Random isotopes in a harmonic stacked honeycomb lattice: the zero-point energy

Atoms of mass 1 on the infinite stacked honeycomb lattice (honeycomb layers directly above one another) have one displacement x each. A site has 3 in-plane bonds and 2 interlayer bonds. A bond costs ½K(x_i − x_j)², with K = 2 (in-plane) and 1 (interlayer), and each site has a tether 2x². Independently, with probability 1/2, each atom has its mass multiplied by 1/9.
Bound the quantum ground-state energy per atom, e, with ħ = 1.

Bounds and ranges, including those in percent, are rounded outwards (lower ends down, upper ends up). Gaps and other percentages come from the printed bounds.

Let ξ = 1 or 9 be the factor on an atom's inverse mass, so that ξ_k = ⟨ξᵏ⟩ = 5, 41, 365, 3281, 29525. With D the force-constant matrix in mass-weighted coordinates, e = ½ tr √D per atom. This is 1.70951 to 1.70952 if every ξ = 1, and 5.12855 to 5.12856 if every ξ = 9. It is jointly concave in the ξ's and, as a trace norm, jointly convex in their square roots. By Jensen's inequality, the uniform crystal with ξ = 5 gives e ≤ 3.823, and that with ξ = 4 = ⟨√ξ⟩² gives e ≥ 3.419. The latter is also the energy of two pure domains, up to rounding.

At most μ₀ = 1 mode per atom can have ω > 0. The moments μ_k = tr Dᵏ per atom are sums over closed walks on the atoms. Staying has the weight 12/m, and stepping along a bond −K/m. Using one atom j times brings a factor ξ_j:
μ₁ = 12ξ₁ = 60
μ₂ = 144ξ₂ + 14ξ₁² = 6254
μ₃ = 1728ξ₃ + 504ξ₁ξ₂ = 734040
μ₄ = 20736ξ₄ + 8064ξ₁ξ₃ + 4082ξ₂² + 292ξ₁²ξ₂ + 48ξ₁⁴ = 89942758
μ₅ = 248832ξ₅ + 120960ξ₁ξ₄ + 123960ξ₂ξ₃ + 8760ξ₁²ξ₃ + 8760ξ₁ξ₂² + 2880ξ₁³ξ₂ = 11354497800

Now 2e sums ω over the modes, and μ_k sums ω²ᵏ. By Hölder's inequality, e ≤ ½√(μ₀μ₁) ≤ 3.8730 and e ≥ ½√(μ₁³/μ₂) ≥ 2.9384. Polynomials that are nonnegative for ω ≥ 0 and have no odd power beyond ω, summed over the modes, do better:
(ω − 4)²(ω − 11)²(ω² + 30ω + 269) = ω⁶ − 318ω⁴ + 46533ω² − 297000ω + 520784 ≥ 0, so 594000e ≤ 520784μ₀ + 46533μ₁ − 318μ₂ + μ₃, or e ≤ 3.4648.
ω(ω − 6)²(ω − 11)²(355ω³ + 12070ω² + 145099ω + 648516) = 355ω⁸ − 115826ω⁶ + 13498435ω⁴ − 823218660ω² + 2824935696ω ≥ 0, so 5649871392e ≥ 823218660μ₁ − 13498435μ₂ + 115826μ₃ − 355μ₄, or e ≥ 3.1974.

Such polynomials with n double roots need the moments up to μ_2n, and the best roots are Gauss nodes. The moments are exact, from an expansion in the fluctuations of ξ with the listed number of terms.
n | μ_2n/μ_(2n−1) | terms | e ≥ | e ≤ | gap/upper bound | seconds from n − 1 to n
2 | 123 | 557 | 3.2009 | 3.4646 | 7.6% | 0.004
3 | 129 | 4085 | 3.3803 | 3.4294 | 1.4% | 0.007
4 | 134 | 27903 | 3.4144 | 3.4267 | 0.36% | 0.04
5 | 138 | 184109 | 3.4187 | 3.4257 | 0.20% | 0.3
6 | 141 | 1200689 | 3.42207 | 3.42501 | 0.086% | 3
In all, 3.42207 ≤ e ≤ 3.42501.

The random mixture lies 0.08% to 0.18% above two pure domains, so zero-point motion strictly favours demixing. At other probabilities, with n = 5 or the domains for the lower bound:
probability | μ₁ | μ₂ | e ≥ | e ≤ | excess over domains
0.1 | 21.6 | 1341.36 | 2.05141 (domains) | 2.05378 | at most 0.12%
0.25 | 36 | 3150 | 2.5642 (domains) | 2.5690 | at most 0.19%
0.75 | 84 | 9470 | 4.27557 | 4.27855 | 0.04% to 0.12%
0.9 | 98.4 | 11453.36 | 4.78664 (domains) | 4.78892 | at most 0.048%